One biased qubit and two modes with transverse coupling

With Pauli matrices X, Y, Z and untruncated oscillators a and b, in units of a's quantum,
H = 0.25X + Z + a†a + 0.5b†b + 0.8X(a + a†) + 0.8X(b + b†).
Bound the ground energy E from below, by sums of squares and by constraints on the ground state's moments.

Bounds are rounded outwards (lower ones down, upper ones up). Gaps and percentages come from the printed numbers, unless stated otherwise.

H is real. A Ritz state with up to 20 quanta gives E ≤ −2.30329587, which is S ≈ 1.27 below the uncoupled level at −1.031. Dropping the squares A†A with A = 0.8X + a and 0.5A†A with A = 1.6X + b leaves −1.92 + 0.25X + Z, so E ≥ −2.9508, a gap of 0.51 S.

Any other squares A†A may be dropped too, if what remains acts on the qubit alone. Letting A combine a, a†, b, b† and qubit operators of the same symmetry gives −2.3689, closing 90% of that gap. Further terms in A, the best pair first, with the runners-up in brackets:
Zb and Zb†: −2.3348, 95% closed (in their place, the pair with Xb would reach about −2.3376 and that with Za −2.3482).
iYb and iYb†: −2.3076, 99% closed (in their place, the pair with Xa would reach about −2.3224 and that with Xb −2.3227).

Pruned and rounded, such a certificate is H = R + Σ Qᵢⱼvᵢ†vⱼ, with Q positive semidefinite and given by its lower triangle:
v = (X, iY, a, a†, iYb, iYb†, Zb, Zb†),
Q = [0.738; −0.5, 1.325; 0.77, −0.092, 0.993; 0.03, −0.092, 0, 0.007; 0.109, −0.4, −0.028, 0.028, 0.125; −0.109, 0.4, 0.028, −0.028, −0.124, 0.125; −0.109, 0.4, 0.028, −0.028, −0.124, 0.124, 0.125; −0.109, 0.4, 0.028, −0.028, −0.124, 0.124, 0.124, 0.125].
Expanding reproduces H's terms with oscillators, for example:
Xa: 0.77 + 0.03 = 0.8
Xb: 0.4 + 0.4 = 0.8
a†a: 0.993 + 0.007 = 1
b†b: 0.125 + 0.125 + 0.125 + 0.125 = 0.5
b: −0.4 + 0.4 = 0
iYa: 0.092 − 0.092 = 0
iYb: 0.109 − 0.109 = 0
Zb: −0.109 + 0.109 = 0
b²: −0.124 + 0.124 = 0
iYab: −0.028 + 0.028 = 0
What remains is R = −2.32 + 0.002X, whose lowest eigenvalue gives E ≥ −2.322. This short version closes 97% of the first gap.

Allowing every A that is linear in the oscillators is the same as minimizing ⟨H⟩ over moments of degree 2 with all ⟨A†A⟩ ≥ 0, and gives −2.3047. An eigenstate also has ⟨[H, O]⟩ = 0, which that optimum violates. Of the most violated cases, these four gain most, with shares from unrounded bounds:
[H, Zb] = −0.8iY − 0.5iYb − 0.5Zb − 1.6i(Yab + Ya†b + Yb² + Yb†b) has the mean 0.16. Imposed alone, it closes 48% of what is left.
[H, Za] = −0.8iY − 0.5iYa − Za − 1.6i(Ya² + Ya†a + Yab + Yb†a) has the mean 0.086. Imposed alone, it closes 36% of what is left.
[H, Xb²] = −1.6b − Xb² + 2iYb² has the mean −0.14. Imposed alone, it closes 30% of what is left.
[H, Xab] = −0.8(a + b) − 1.5Xab + 2iYab has the mean −0.066. Imposed alone, it closes 27% of what is left.
A ground state has ⟨O†[H, O]⟩ ≥ 0 as well, since O cannot lower its energy. The cases that limit the fourth moments are
O = a²: ⟨1.6Xa†²a + 2a†²a²⟩ ≤ 0.
O = ab: ⟨0.8(Xa†b†a + Xa†b†b) + 1.5a†b†ab⟩ ≤ 0.
O = b²: ⟨1.6Xb†²b + b†²b²⟩ ≤ 0.

In the table O runs over the products whose commutator fits the degree, and ⟨Oᵢ†[H, Oⱼ]⟩ is a positive matrix.
constraints | moments | lower bound | gap/S | time
degree 2: squares | 32 | −2.3047 | 0.0011 | 10 ms
and [H, O] | 32 | −2.30349 | 1.5e-4 | 10 ms
and O†[H, O] | 32 | −2.30349 | 1.5e-4 | 30 ms
degree 4: squares alone | 145 | −2.3047 | 0.0011 | 70 ms
and O†[H, O] for O = a², ab, b² | 145 | −2.30348 | 1.4e-4 | 70 ms
and [H, O] | 145 | −2.3032995 | 2.9e-6 | 70 ms
and O†[H, O] | 145 | −2.30329589* | 1.6e-8 | 0.2 s
*Proved, but the solver was too inaccurate to tell whether these constraints give more.
Squares of degree 4 alone gain nothing, as their quartic terms cannot cancel. The solver's residuals are bounded with the ground state's ‖aᵏψ‖ ≤ 0.8ᵏ and ‖bᵏψ‖ ≤ 1.6ᵏ, which follow from taking those powers for O. Maximizing ⟨H⟩ under the last row's constraints gives E ≤ −2.303253 with no trial state.

With ⟨H⟩ held below the Ritz bound, the sixth row encloses these moments of the equal mixture of ground states:
moment | first row's optimum (uncertified) | proved
⟨X⟩ | −0.923 | [−0.9595, −0.9590]
⟨Z⟩ | −0.269 | [−0.2668, −0.2666]
⟨Xa⟩ | −0.747 | [−0.7459, −0.7457]
⟨Xb⟩ | −1.480 | [−1.4834, −1.4830]
⟨a²⟩ | 0.597 | [0.5966, 0.5967]
⟨a†a⟩ | 0.590 | [0.5904, 0.5906]
⟨b†b⟩ | 2.337 | [2.3578, 2.3587]